A donor in a parabolic well

The confinement has ω_z = 0.1. In effective atomic units and without spin, H = ½p² + 0.005z² − 1/r. Enclose E, the lowest level with L_z = m = 2 and even parity under z → −z, in the 3D continuum.

Bounds, including intermediate ones, are rounded outwards (lower ones down, upper ones up). Gaps and percentages come from the printed numbers.

Expanded, H = H₀ − 1/r with H₀ = ½p² + 0.005z². Its spectrum in the sector starts at E₀ = 0.5·0.1 = 0.05.

Dropping the harmonic terms leaves the Coulomb level n = 3, so E ≥ −1/18. Giving 0.435p² to the attraction puts its level n = 3 at −(1/18)/0.87. Then H₀ − 0.435p² starts at 0.05·√0.13 ≥ 0.01802. Together, E ≥ −0.04584. From above, the trial function r² e^(−λr) with nℓ = 3d has ⟨H⟩ = 0.5λ² − (1/3)λ + 0.01/λ², and λ = 0.5 gives E ≤ −0.00166.

To prove E ≥ ε, show that H − ε has no negative eigenvalue. For a share t of the kinetic energy, write H − ε = [t(p² + λ²)/2 − 1/r] + W. The bracket is diagonal in the Sturmians, which are Coulomb functions with the common exponent λ and ⟨1/r⟩ = 1. Its entries are tλn − 1, with n = radial nodes + ℓ + 1, so only the first few are negative. If W ≥ 0, then W ≥ WP(PWP)⁻¹PW for any projector P (Aronszajn), and with P on a few Sturmians that leaves a finite matrix. For one function φ, with w = ⟨s, Wφ⟩ on each Sturmian s, the determinant changes sign, so that one negative eigenvalue is lifted, if ⟨φ, Wφ⟩ + Σw²/(tλn − 1) < 0. Sturmians left out of a table have w = 0.

Take t = 0.9, λ = 0.35 and ε = −0.04. Then H₀ − 0.45p² starts at 0.05·√0.1 ≥ 0.015811. That is at least ε + tλ²/2 = 0.015125, so W ≥ 0. For the single Sturmian φ with nℓ = 3d,
  Wφ = [0.105/r − 0.02125 + 0.005z²]φ.
The table has each operator's element between s and φ at λ = 1. By scaling, w is their sum with the weights −0.02125/0.35 ≈ −0.060714 and 0.005/0.35³ ≈ 0.11662, plus 0.105 for s = φ.
s (nℓ) | overlap | z² | w | tλn − 1 | w²/(tλn − 1)
3d | 3 | 6 | 0.6226 | −0.055 | −7.048
4d | −√6/2 | −3√6 | −0.7826 | 0.26 | 2.356
5d | 0 | 6√21/7 | 0.4581 | 0.575 | 0.3650
5g | 0 | 30√7/7 | 1.322 | 0.575 | 3.039
6d | 0 | −3√14/14 | −0.09350 | 0.89 | 0.009823
6g | 0 | −3√70/7 | −0.4182 | 0.89 | 0.1965
The last column and ⟨φ, Wφ⟩ = 0.6226 add up to −0.46 < 0. That lifts the bracket's only negative entry, so E ≥ −0.04.

A mixture φ = Σ c·s does better, at t = 0.72, λ = 0.4 and ε = −0.034. Then H₀ − 0.36p² starts at 0.05·√0.28 ≥ 0.026457. That covers ε + tλ²/2 = 0.0236. With ⟨X⟩ for ⟨s, Xφ⟩ at λ = 0.4,
  w = ⟨s, Wφ⟩ = 0.112·n·c − 0.046⟨1⟩ + 0.005⟨z²⟩.
s (nℓ) | c | ⟨1⟩ | ⟨z²⟩ | w | tλn − 1 | w²/(tλn − 1)
3d | 4 | 26.94 | 260.2 | 1.406 | −0.136 | −14.54
4d | 1 | −2.2474 | −178.03 | −0.3388 | 0.152 | 0.7552
5d | 0 | −4.6771 | −55.174 | −0.06072 | 0.44 | 0.0084
5g | 0 | 0 | 347.0 | 1.735 | 0.44 | 6.841
6d | 0 | 0 | 103.32 | 0.5166 | 0.728 | 0.3666
6g | 0 | 0 | 141.86 | 0.7093 | 0.728 | 0.6911
7d | 0 | 0 | −30.69 | −0.1535 | 1.016 | 0.023
7g | 0 | 0 | −107.3 | −0.5365 | 1.016 | 0.2833
Here Σ cw = 5.285 and the last column sums to −5.571. Their total is negative, so E ≥ −0.034.

Now P takes all Sturmians with n ≤ N. The upper bound is Rayleigh–Ritz's in the same shells, with its own λ, and both are checked in interval arithmetic.
N | functions | λ | t | lower | upper | gap/binding | seconds, given λ
3 | 1 | 0.55 | 0.48 | −0.039 | −0.001 | 0.54 | 0.008
4 | 2 | 0.45 | 0.62 | −0.032 | −0.003 | 0.41 | 0.008
5 | 4 | 0.6 | 0.37 | −0.0282 | −0.0169 | 0.16 | 0.008
7 | 9 | 0.6 | 0.35 | −0.0238 | −0.01999 | 0.054 | 0.008
9 | 16 | 0.5 | 0.46 | −0.0221 | −0.02068 | 0.020 | 0.009
12 | 30 | 0.6 | 0.34 | −0.02114 | −0.020908 | 0.0033 | 0.01
16 | 56 | 0.8 | 0.2 | −0.020989 | −0.0209653 | 3.3e-4 | 0.01
22 | 110 | 0.8 | 0.2 | −0.02097023 | −0.020969658 | 8.1e-6 | 0.02
30 | 210 | 1 | 0.13 | −0.0209697578 | −0.0209697510 | 9.6e-8 | 0.06
The binding energy obeys 0.0709697510 ≤ E₀ − E ≤ 0.0709697578, and relative gaps use its lower end. The earlier lower bounds fall short of the best upper one by 49% (free atom), 35% (shared kinetic energy), 27% (one-function projection) and 18% (mixture). For a host like InAs (mass 0.023, permittivity 15) the energy unit is 2.78 meV, so this level lies about 0.197 meV below E₀.

Perturbation theory from −1/18 adds 0.09 at first order, and −0.1940 (ℓ = 2) and −729/1750 (ℓ = 4) at second order. Its total, −0.576, is below the best lower bound by 782% of the binding energy.

Keeping only the lowest angular momenta, at N = 16 and the same λ, with t searched afresh:
max ℓ | its weight in ψ at N = 30 (uncertified) | lower | upper
2 | 0.8901 | −0.048 | −0.004
4 | 0.0923 | −0.0298 | −0.0173
6 | 0.0144 | −0.0237 | −0.02005
8 | 0.0026 | −0.02169 | −0.02073
10 | 5.0e-4 | −0.02117 | −0.020908

The best Ritz function's moments (uncertified), with the first trial's in brackets, are ⟨1/r⟩ ≈ 0.132 (0.167), ⟨x² + y²⟩ ≈ 83.8 (48.0) and ⟨z²⟩ ≈ 4.50 (8.00).

Varying a factor on the confining frequencies:
factor | E₀ | binding at least | at most
0.3 | 0.015 | 0.064568 | 0.064569
0.7 | 0.035 | 0.069135 | 0.069136
1 | 0.05 | 0.070969 | 0.070970
1.4 | 0.07 | 0.072560 | 0.072561

The sector's lowest level of H + gz² is concave in g, and its slope is the mean ⟨z²⟩. So the chords between lower bounds at ±g and E ≤ −0.0209697510 enclose that mean.
g | lower at g | lower at −g | mean ≥ | ≤
0.002 | −0.0126240419 | −0.0309388156 | 4.17 | 4.99
0.0001 | −0.0205212075 | −0.0214221964 | 4.485 | 4.525
0.00002 | −0.0208797400 | −0.0210599311 | 4.5005 | 4.5091